Free energy of the Ising ferromagnet on the close-packed triangular bilayer with two types of bond

The infinite close-packed triangular bilayer has sites A and B in each cell (x,y). With a bare letter meaning cell 0, the bonds of type 1 are the translates of A–A(1,0), A–A(0,1), A–A(1,−1), A–B, A–B(−1,0) and A–B(0,−1); those of type 2 are the translates of B–B(1,0), B–B(0,1) and B–B(1,−1). Each site has a spin + or −, and δᵢⱼ is 1 for equal spins and 0 otherwise. The Boltzmann weight has a factor (3/2)^δᵢⱼ for each bond of type 1 and (5/4)^δᵢⱼ for each bond of type 2. Up to a shift of the energy's zero, that is H = −ΣJσᵢσⱼ with βJ₁ = 0.203 and βJ₂ = 0.112. Z sums these weights on a box of N sites with free boundaries. Bound p = lim (ln Z)/N, which is −βf per site.

Bounds are rounded outwards (lower ones down, upper ones up). Gaps and percentages come from the printed numbers, unless stated otherwise.

Give the states +, − independent probabilities (22/23, 1/23) on A; (9/10, 1/10) on B. By Gibbs–Bogoliubov, p is at least any state's entropy plus its mean log weight, here 0.25196 + 2.67306 ln(3/2) + (123/100) ln(5/4), so p ≥ 1.6102.

Order the sites by y, then x, then letter, and write the weight as a product of one factor W per site, which depends on that site and on a few earlier ones, its shield. Summing over the last site turns its W into a number R(shield), and so on backwards, so each site multiplies Z by between min R and max R. Moving a positive factor from some sites in one W to their translates in another leaves p unchanged, and can make R more even. Each site is numbered 0, and its shield 1, 2, … is the first k of its list, but always includes those before the semicolon, with which it interacts.
A: B(−1,0), A(−1,0), A(1,−1), B(0,−1), A(0,−1); B(1,−1), A(2,−1), B(2,−1), B(−2,0), A(3,−1), A(−2,0), B(3,−1)
B: A, B(−1,0), B(1,−1), B(0,−1); A(2,−1), A(1,−1), B(2,−1), A(3,−1), A(−1,0), B(3,−1), B(−2,0), A(4,−1)
Shield states are listed up to reversing all spins.

With nothing moved, only the sites that interact with site 0 matter.
A: W = (3/2)^(δ₀₁ + δ₀₂ + δ₀₃ + δ₀₄ + δ₀₅), so R(+++++) = 243/32 + 1 = 275/32, R(++++−) = R(+++−+) = R(++−++) = R(+−+++) = R(+−−−−) = 81/16 + 3/2 = 105/16, and otherwise R = 45/8.
B: W = (3/2)^δ₀₁ · (5/4)^(δ₀₂ + δ₀₃ + δ₀₄), so R(++++) = 375/128 + 1 = 503/128, R(+++−) = R(++−+) = R(+−++) = 75/32 + 5/4 = 115/32, R(++−−) = R(+−+−) = R(+−−+) = 15/8 + 25/16 = 55/16, R(+−−−) = 3/2 + 125/64 = 221/64.
Hence 45/8 × 55/16 ≤ e^(2p) ≤ 275/32 × 503/128, and 1.480 ≤ p ≤ 1.760.

At k = 6, move factors from 1,2 of A to 0,1 of B; 1,4 of A to 0,3 of B; 4,5 of A to 0,1 of B; 1,2 of B to 0,1 of A; 1,3 of B to 0,6 of A and 1,4 of B to 0,4 of A.
A: W = (3/2)^(δ₀₁ + δ₀₂ + δ₀₃ + δ₀₄ + δ₀₅) · (6/7)^(δ₁₂ + δ₄₅) · (5/6)^δ₁₄ · (13/12)^(δ₀₁ + δ₀₄) · (8/7)^δ₀₆. The 32 sums run from R(++−+−−) = 2.829 + 1.837 = 4.666 to R(++++++) = 6.236 + 0.612 = 6.848.
B: W = (3/2)^δ₀₁ · (5/4)^(δ₀₂ + δ₀₃ + δ₀₄) · (7/6)^(2δ₀₁) · (6/5)^δ₀₃ · (12/13)^(δ₁₂ + δ₁₄) · (7/8)^δ₁₃. The 32 sums run from R(++−+++) = 2.718 + 1.278 = 3.996 to R(+−−−++) = 2.04167 + 2.34375 ≈ 4.385.
Hence, rounding outwards, 4.665 × 3.996 ≤ e^(2p) ≤ 6.849 × 4.386, and 1.462 ≤ p ≤ 1.702.

Next, arbitrary moved factors are optimized for each side separately, the lower one by a local search, which tries breaking the symmetry only up to k = 11. The upper bound is then the Markov entropy decomposition, which replaces the entropy per site by that of a site given its shield. Gaps are relative to Δ = p − 1.4687, the gain over uniformly random states, which is 0.153 at the midpoint of the best bounds.
k | shield states | p ≥ | p ≤ | gap/Δ | time
4 | 24 | 1.615 | 1.677 | 41% | 0.2 s
5 | 32 | 1.615 | 1.670 | 36% | 0.2 s
6 | 64 | 1.616 | 1.655 | 25% | 0.2 s
7 | 128 | 1.617 | 1.640 | 15% | 0.3 s
8 | 256 | 1.617 | 1.636 | 12% | 0.4 s
9 | 512 | 1.617 | 1.633 | 10% | 0.9 s
10 | 1,024 | 1.617 | 1.630 | 8.5% | 4 s
11 | 2,048 | 1.6179 | 1.6279 | 6.5% | 18 s
12 | 4,096 | 1.6179 | 1.6261 | 5.4% | 15 s

Adding A(2,−1) for A and B(2,−1) for B at k = 7 divides the gap by 1.7, while adding A(2,−1) for B at k = 5 removes 11% of it. The table's best lower bound uses factors that break the symmetry as the product state does. The symmetric ones found give only 1.580. The Bethe approximation, 1.6155, lies 1.6% of Δ below the best lower bound. At k = 9, the upper bound is 1.760 with nothing moved, no better with one-site factors, 1.639 with pairs, no better with triples and 1.633 with four-site factors, as with all factors. Leaving one site that doesn't interact with site 0 out of a k = 9 shield raises the unrounded upper bound by these shares of Δ: for A, B(1,−1) 7.3%, A(2,−1) 5.1%, B(2,−1) 0.98%, B(−2,0) 0.45%; for B, A(2,−1) 5.3%, A(1,−1) 5.5%, B(2,−1) 5.5%, A(3,−1) 0.54%, A(−1,0) 0.73%.

The local distribution that attains the k = 12 upper bound has, uncertified, ⟨δᵢⱼ⟩ = 0.838 on type 1 and ⟨δᵢⱼ⟩ = 0.766 on type 2, against 0.891 and 0.820 in the product state. With the weight (5/4)^(δᵢⱼ) changed to w^(δᵢⱼ), w = 25/24 gives p ≤ 1.4399 and w = 3/2 gives p ≤ 1.8581. As p is convex in ln w, with slope (3/2)⟨δᵢⱼ⟩ on type 2, chords to p ≥ 1.6179 prove 0.65 ≤ ⟨δᵢⱼ⟩ ≤ 0.88, averaged over bonds of type 2.